Adding strictly correlated electrons to 8 sites of a square lattice

A finite lattice model has any number of electrons, at most one per site. The sites are A (1,0), B (2,0), C (0,1), D (1,1), E (2,1), F (1,2), G (2,2), H (0,3):

    A B
  C D E
    F G
  H

The Coulomb pair energy 36/r is rounded to w = 36, 25, 18, 16, 13, 11, 10 at squared distances r² = 1, 2, 4, 5, 8, 10, 13. For 0 ≤ x ≤ 0.6 the mean occupations are ρ = A 0.4, B 0.4, C 0.9, D 0.4 + x, E 0.9, F 0.4, G 0.3 + x, H x. A plan is a mixture of configurations (lists of occupied sites) with these means, and V(x) is the least mean repulsion of any plan.

The pair energies are
   B  C  D  E  F  G  H
A 36 25 36 25 18 16 11
B    16 25 36 16 18 10
C       36 18 25 16 18
D          36 36 25 16
E             25 36 13
F                36 25
G                   16

Lower bounds. For a potential u on the sites, let c be the least of repulsion minus summed u over the 256 configurations. Averaging over a plan gives V(x) ≥ c + Σ u_i ρ_i(x), a line of slope u_D + u_G + u_H. Each u below is optimal at the stated x, and a configuration that attains c is in brackets.
1. At x = 0, u = (77, 77, 70, 108, 108, 77, 77, 39) has c = 136 − 332 = −196 (ACEF) and Σuρ = 318.9 + 224x, so V ≥ 122.9 + 224x.
2. At x = 0.6, u = (113, 105, 113, 162, 145, 133, 125, 74) has c = 343 − 732 = −389 (ACDEGH) and Σuρ = 474.9 + 361x, so V ≥ 85.9 + 361x.
3. Lines 1 and 2 cross at x ≈ 0.27, where u = (95, 95, 95, 133, 129, 108, 101, 63) has c = 136 − 427 = −291 (ACEF) and Σuρ = 404.3 + 297x, so V ≥ 113.3 + 297x.
4. Lines 1 and 3 cross at x ≈ 0.13, where u = (94, 94, 88, 125, 125, 94, 94, 57) has c = 136 − 401 = −265 (ACEF) and Σuρ = 382.7 + 276x, so V ≥ 117.7 + 276x.
5. Lines 2 and 3 cross at x ≈ 0.43, where u = (104, 97, 104, 140, 131, 111, 104, 65) has c = 269 − 583 = −314 (ACDEG) and Σuρ = 423.5 + 309x, so V ≥ 109.5 + 309x.
6. Lines 3 and 4 cross at x ≈ 0.21, where u = (95, 95, 92, 130, 126, 102, 98, 60) has c = 136 − 415 = −279 (ACEF) and Σuρ = 394.4 + 288x, so V ≥ 115.4 + 288x.
7. Lines 3 and 5 cross at x ≈ 0.32, where u = (102, 95, 102, 140, 129, 111, 104, 63) has c = 269 − 577 = −308 (ACDEG) and Σuρ = 418.3 + 307x, so V ≥ 110.3 + 307x.
8. Lines 2 and 5 cross at x ≈ 0.45, where u = (113, 105, 113, 156, 139, 127, 119, 74) has c = 343 − 714 = −371 (ACDEGH) and Σuρ = 462.9 + 349x, so V ≥ 91.9 + 349x.
9. Lines 4 and 6 cross at x ≈ 0.19, where u = (95, 95, 89, 126, 126, 95, 95, 57) has c = 136 − 405 = −269 (ACEF) and Σuρ = 386.4 + 278x, so V ≥ 117.4 + 278x.
10. Lines 5 and 8 cross at x = 0.44, where u = (112, 105, 112, 148, 139, 119, 112, 73) has c = 269 − 623 = −354 (ACDEG) and Σuρ = 453.1 + 333x, so V ≥ 99.1 + 333x.

Upper bounds. At both ends, and wherever the highest line changes, a plan attains it:
x = 0: 0.2 ACEF + 0.2 ACEG + 0.2 BCEF + 0.2 CDE + 0.1 BCDG + 0.1 BDE costs 0.2·136 + 0.2·136 + 0.2·136 + 0.2·90 + 0.1·136 + 0.1·97 = 122.9.
Lines 1 and 4, x = 5.2/52 = 0.1: 0.3 ACEF + 0.2 CDEG + 0.1 ACEG + 0.1 BCDE + 0.1 BCDG + 0.1 BCEF + 0.1 BDEH costs 0.3·136 + 0.2·167 + 0.1·136 + 0.1·167 + 0.1·136 + 0.1·136 + 0.1·136 = 145.3.
Lines 4 and 9, x = 0.3/2 = 0.15: 0.25 ACEF + 0.2 CDEG + 0.15 BCEF + 0.1 ADEGH + 0.1 BCDE + 0.1 BCDG + 0.05 ACEG + 0.05 BCDEH costs 0.25·136 + 0.2·167 + 0.15·136 + 0.1·230 + 0.1·167 + 0.1·136 + 0.05·136 + 0.05·224 = 159.1.
Lines 9 and 6, x = 2/10 = 0.2: 0.3 ACEF + 0.2 CDEG + 0.1 ADEGH + 0.1 BCDEG + 0.1 BCDEH + 0.1 BCDG + 0.1 BCEF costs 0.3·136 + 0.2·167 + 0.1·230 + 0.1·262 + 0.1·224 + 0.1·136 + 0.1·136 = 173.
Lines 6 and 3, x = 2.1/9 = 7/30: 1/3 ACEF + 0.2 CDEG + 1/6 BCDEG + 0.1 BCDGH + 1/15 ADEGH + 1/15 BCDEH + 1/30 BCEF + 1/30 BDEF costs (1/3)·136 + 0.2·167 + (1/6)·262 + 0.1·196 + (1/15)·230 + (1/15)·224 + (1/30)·136 + (1/30)·174 = 182.6.
Lines 3 and 7, x = 3/10 = 0.3: 0.3 ACEF + 0.2 BCDEG + 0.1 ADEGH + 0.1 BCDEF + 0.1 BCDGH + 0.1 CDEG + 0.1 CDEGH costs 0.3·136 + 0.2·262 + 0.1·230 + 0.1·269 + 0.1·196 + 0.1·167 + 0.1·230 = 202.4.
Lines 7 and 5, x = 0.8/2 = 0.4: 0.2 BCDEF + 0.2 CDEGH + 0.1 ACDEG + 0.1 ACEF + 0.1 ACEFG + 0.1 ADEGH + 0.1 BCDEG + 0.1 BCDGH costs 0.2·269 + 0.2·230 + 0.1·269 + 0.1·136 + 0.1·240 + 0.1·230 + 0.1·262 + 0.1·196 = 233.1.
Lines 5 and 10, x = 10.4/24 = 13/30: 4/15 BCDEF + 0.2 CDEGH + 2/15 ACDEG + 2/15 ACEFG + 0.1 ADEGH + 0.1 BCDGH + 1/30 ACEGH + 1/30 BCDEG costs (4/15)·269 + 0.2·230 + (2/15)·269 + (2/15)·240 + 0.1·230 + 0.1·196 + (1/30)·194 + (1/30)·262 = 243.4.
Lines 10 and 8, x = 7.2/16 = 0.45: 0.25 BCDEF + 0.2 CDEGH + 0.15 ACDEG + 0.15 ACEFG + 0.1 ADEGH + 0.1 BCDGH + 0.05 BCDEGH costs 0.25·269 + 0.2·230 + 0.15·269 + 0.15·240 + 0.1·230 + 0.1·196 + 0.05·335 = 248.95.
Lines 8 and 2, x = 6/12 = 0.5: 0.2 BCDEF + 0.2 CDEGH + 0.1 ACDEG + 0.1 ACDEGH + 0.1 ACEFG + 0.1 ADEGH + 0.1 BCDEGH + 0.1 BCDFG costs 0.2·269 + 0.2·230 + 0.1·269 + 0.1·343 + 0.1·240 + 0.1·230 + 0.1·335 + 0.1·249 = 266.4.
x = 0.6: 0.3 ACDEGH + 0.2 BCDEGH + 0.1 ADEFG + 0.1 BCDEF + 0.1 BCDFG + 0.1 CDEFG + 0.1 CDEGH costs 0.3·343 + 0.2·335 + 0.1·289 + 0.1·269 + 0.1·249 + 0.1·289 + 0.1·230 = 302.5.
Mixing neighbouring plans attains it in between, so V is exact throughout. Its greatest sag below its end-to-end chord is 10.3, and relative to that the largest gap was 98% with 2 lines, 16% with 3, 13% with 4, 5.4% with 5 to 7 and 1.6% with 8 or 9.

At a kink two potentials are optimal, so their difference stops a combination of counts n from fluctuating:
x | slope | in every optimal plan
0.1 | 224 → 276 | 18n(CH) + 17n(ABDEFG) = 69
0.15 | 276 → 278 | n(ABCDEFG) = 4
0.2 | 278 → 288 | 7n(F) + 4n(D) + 3n(CGH) = 10, and also n(DF) = 1
7/30 | 288 → 297 | 2n(F) + n(CDEGH) = 4
0.3 | 297 → 307 | 7n(ACD) + 3n(FG) = 17
0.4 | 307 → 309 | n(ABCEH) = 3
13/30 | 309 → 333 | n(ABCDEFGH) = 5
0.45 | 333 → 349 | 8n(DF) + 7n(G) + n(ACH) = 17, and also n(DFG) = 2
0.5 | 349 → 361 | n(DEFG) = 3
For any bias b between 224 and 276, V(x) − bx is least at x = 0.1. Of the slope's overall rise of 137, the kinks where the total number is sharp carry 52 at x = 0.1 (four electrons) and 24 at x = 13/30 (five electrons).